Weighted clusters for the spin-1/2 Heisenberg model on the bilayer honeycomb lattice, J = (1, −0.5)

Spins 1/2 sit on the infinite bilayer honeycomb lattice. Its 2D cell has four sites (A1 to A4), and A2(−1,0) is A2 shifted by (−1,0) cells. Each cell's eight bonds form two symmetry classes:
class 1, J₁ = 1: A1–A2, A1–A2(−1,0), A1–A2(0,−1), A3–A4, A3–A4(1,0), A3–A4(0,1) (in a layer, making separate nets)
class 2, J₂ = −0.5: A1–A4, A2–A3 (rungs, making dimers)
H = Σ J Sᵢ·Sⱼ counts each bond once, with ħ = 1. Bound the ground-state energy per site, e.

Bounds are rounded outwards (lower ones down, upper ones up). Unless stated otherwise, gaps and percentages come from the printed numbers.

Let c₁, c₂ be the means of ⟨S·S⟩ over each class. Then e = 1.5 c₁ − 0.25 c₂. Adding angular momenta shows −c₂ ≥ −1/4 on a bond and 3c₁ ≥ −5/4 on a three-arm star (A1, A2, A2(−1,0), A2(0,−1)). Multiplying by 0.25 and 0.5 and summing gives e ≥ −0.6875.

Any state bounds e from above. These repeat a unit along the given cell vectors, perhaps with commuting or disjoint gates on top, so that interval arithmetic can evaluate them on the infinite lattice.
optimized unit | repeated by | e ≤
four unentangled spins | (1,0) (0,1) | −0.4375 + 10⁻⁶
four spins with 8 commuting gates exp(−iθSᶻSᶻ), one a bond, in local axes | (1,0) (0,1) | −0.5627
two 10-site clusters | (2,−3) (1,1) | −0.5412
two 10-site clusters joined by five 4-site gates | (2,−3) (1,1) | −0.5738

For Anderson's cluster bound, spread one cell's total couplings, 6 for c₁ and −1 for c₂, over the matching terms in a cluster, to make an operator W. Averaged over its symmetry copies, ⟨W⟩ = 4e in the ground state, so e ≥ λ/4 for its lowest eigenvalue λ. The weights can be tuned, and other terms added with weights that cancel over equivalent places, since neither changes that average. These are six of 44 clusters tried with tuned weights, each the best trade-off of bound and simplicity in its size range, except IV, picked as a weaker contrast:
I, A1 with three of its four neighbours and one further site: A1, A2, A2(−1,0), A2(0,−1), A3
II, a class-2 bond with its six neighbours: A1, A4, A2, A3, A2(−1,0), A2(0,−1), A3(−1,0), A3(0,−1)
III, A1 with its four neighbours and six further sites: A1, A4, A2, A2(−1,0), A2(0,−1), A1(1,0), A1(−1,0), A1(0,1), A1(0,−1), A1(1,−1), A1(−1,1)
IV, a class-1 hexagon with six of its twelve neighbours: A1, A2, A1(1,0), A2(1,−1), A1(1,−1), A2(0,−1), A3, A4, A3(0,−1), A4(1,0), A3(1,−1), A4(1,−1)
V, A1 with its four neighbours and eight further sites: A1, A2, A4, A2(−1,0), A2(0,−1), A3(−1,0), A3(0,−1), A1(1,−1), A1(−1,1), A1(−1,0), A1(0,−1), A1(1,0), A1(0,1)
VI, A1 with its four neighbours and nine further sites: A1, A4, A2, A2(−1,0), A2(0,−1), A3, A3(−1,0), A3(0,−1), A1(1,0), A1(−1,0), A1(0,1), A1(0,−1), A1(1,−1), A1(−1,1)

The table has certified lower bounds on e, with the number of free weights in brackets. The gap is from a row's best bound to the best trial state's energy, relative to that energy's magnitude, 0.5738.
cluster | sites | bonds by class | equal weights | tuned weights | added pair terms | added four-site terms | gap | seconds
I | 5 | 3+1 | −0.6793 | −0.6786 (1) | −0.6786 (2) | −0.6786 (3) | 18% | <0.1
II | 8 | 6+4 | −0.6655 | −0.6458 (1) | none free | none free | 13% | 0.2
III | 11 | 9+1 | −0.6591 | −0.6245 (1) | −0.6153 (4) | −0.6142 (17) | 7.0% | 0.5
IV | 12 | 12+6 | −0.7167 | none free | none free | none free | 25% | <0.1
V | 13 | 11+3 | −0.6704 | −0.6237 (6) | −0.6121 (32) | not run | 6.7% | 3
VI | 14 | 12+4 | −0.6548 | −0.6216 (3) | −0.6110 (10) | not run | 6.5% | 3
On VI, tuned weights close 41% of the gap from −0.6548 and added pair terms 13%. The 11 sites of III beat the 12 of IV by 0.1025.

Number the sites of VI from 1 to 14. Each row's terms share its weight evenly.
for | terms | equal weight | mean in a ground state of that W | tuned weight
c₁ | 1–3, 1–4, 1–5 | 1.5 | −0.304 | 3.5
c₁ | 2–6, 2–7, 2–8 | 1.5 | −0.411 | 0.6
c₁ | 3–9, 3–11, 4–10, 4–14, 5–12, 5–13 | 3 | −0.451 | 1.9
c₂ | 1–2 | −0.25 | 0.187 | −1.4
c₂ | 3–6, 4–7, 5–8 | −0.75 | 0.195 | 0.4
Equal weights let c₁ be −0.451 on 3–9 but −0.304 on the equivalent 1–3. Tuning gives these two terms the weights 0.32 and 1.2, and both means become −0.382 in a mixture of the tuned W's lowest states. For total Sᶻ = 0, 1, 2, 3, 4, W's lowest levels are −2.4863, −2.4863, −2.4849, −2.4760, −2.3044, and no other sector goes below the least of them. With these rounded weights, interval Cholesky factorization proves W ≥ −2.4863, so e ≥ −0.6216.

That optimum still tells apart operators that the lattice makes equivalent. Added terms equalize the sets (a) and (b) in turn, each the best of up to four tried, using six of the seven further free weights.
set | added terms | mean just before its turn | weight
(a) | S·S on 1–9, 1–10, 1–11, 1–12, 1–13, 1–14 | 0.198 | −1.09
(a) | S·S on 3–4, 3–5, 4–5 | 0.200 | 0.025
(a) | S·S on 6–7, 6–8, 7–8 | 0.244 | 0.268
(a) | S·S on 9–11, 10–14, 12–13 | 0.250 | 0.797
(a) | S·S on 9–13, 10–12, 11–14 | 0.220 | 0
(b) | S·S on 1–6, 1–7, 1–8 | −0.216 | 0.134
(b) | S·S on 2–3, 2–4, 2–5 | −0.218 | 0.189
(b) | S·S on 6–9, 6–11, 7–10, 7–14, 8–12, 8–13 | −0.255 | −0.323
The five earlier weights are now 3.29, 0.416, 2.294, −0.332, −0.668. With this rounding, W ≥ −2.4438, so e ≥ −0.6110, a gain of 0.0106. With unrounded weights, the two steps bring 90% and 10% of the gain.

So −0.6110 ≤ e ≤ −0.5738, which is 0.1363 to 0.1735 below the unentangled state's −0.4375. Quantum Monte Carlo on 896 sites at temperature 1/40 gives an uncertified −0.5820 ± 0.0001, 78% of the way from the lower bound to the upper.
uncertified mean | optimum of cluster VI | best trial state | difference × coefficient in e
c₁ | −0.3748 | −0.3554 | 0.0291
c₂ | 0.1946 | 0.1630 | 0.0079
The last column adds up to 0.0370, which differs from cluster VI's gap of 0.0372 owing to rounding.

Retuning cluster V, without added terms, at other values of J₂ gives these bounds, beside its uncertified means:
J₂ | e ≥ | c₁ | c₂
−1.1 | −0.6889 | −0.38 | 0.23
−0.9 | −0.6666 | −0.38 | 0.22
−0.7 | −0.6448 | −0.38 | 0.21
−0.3 | −0.6040 | −0.38 | 0.19
−0.1 | −0.5873 | −0.39 | 0.14
0.3 | −0.6085 | −0.38 | −0.23
Used as a trial state at another J₂, the original ground state has energy e + (0.5 c₂)(J₂ + 0.5), which can't be below that row's bound. Since e ≤ −0.5738, J₂ = −0.1 gives c₂ ≥ (−0.5873 + 0.5738)/0.2 ≥ −0.068.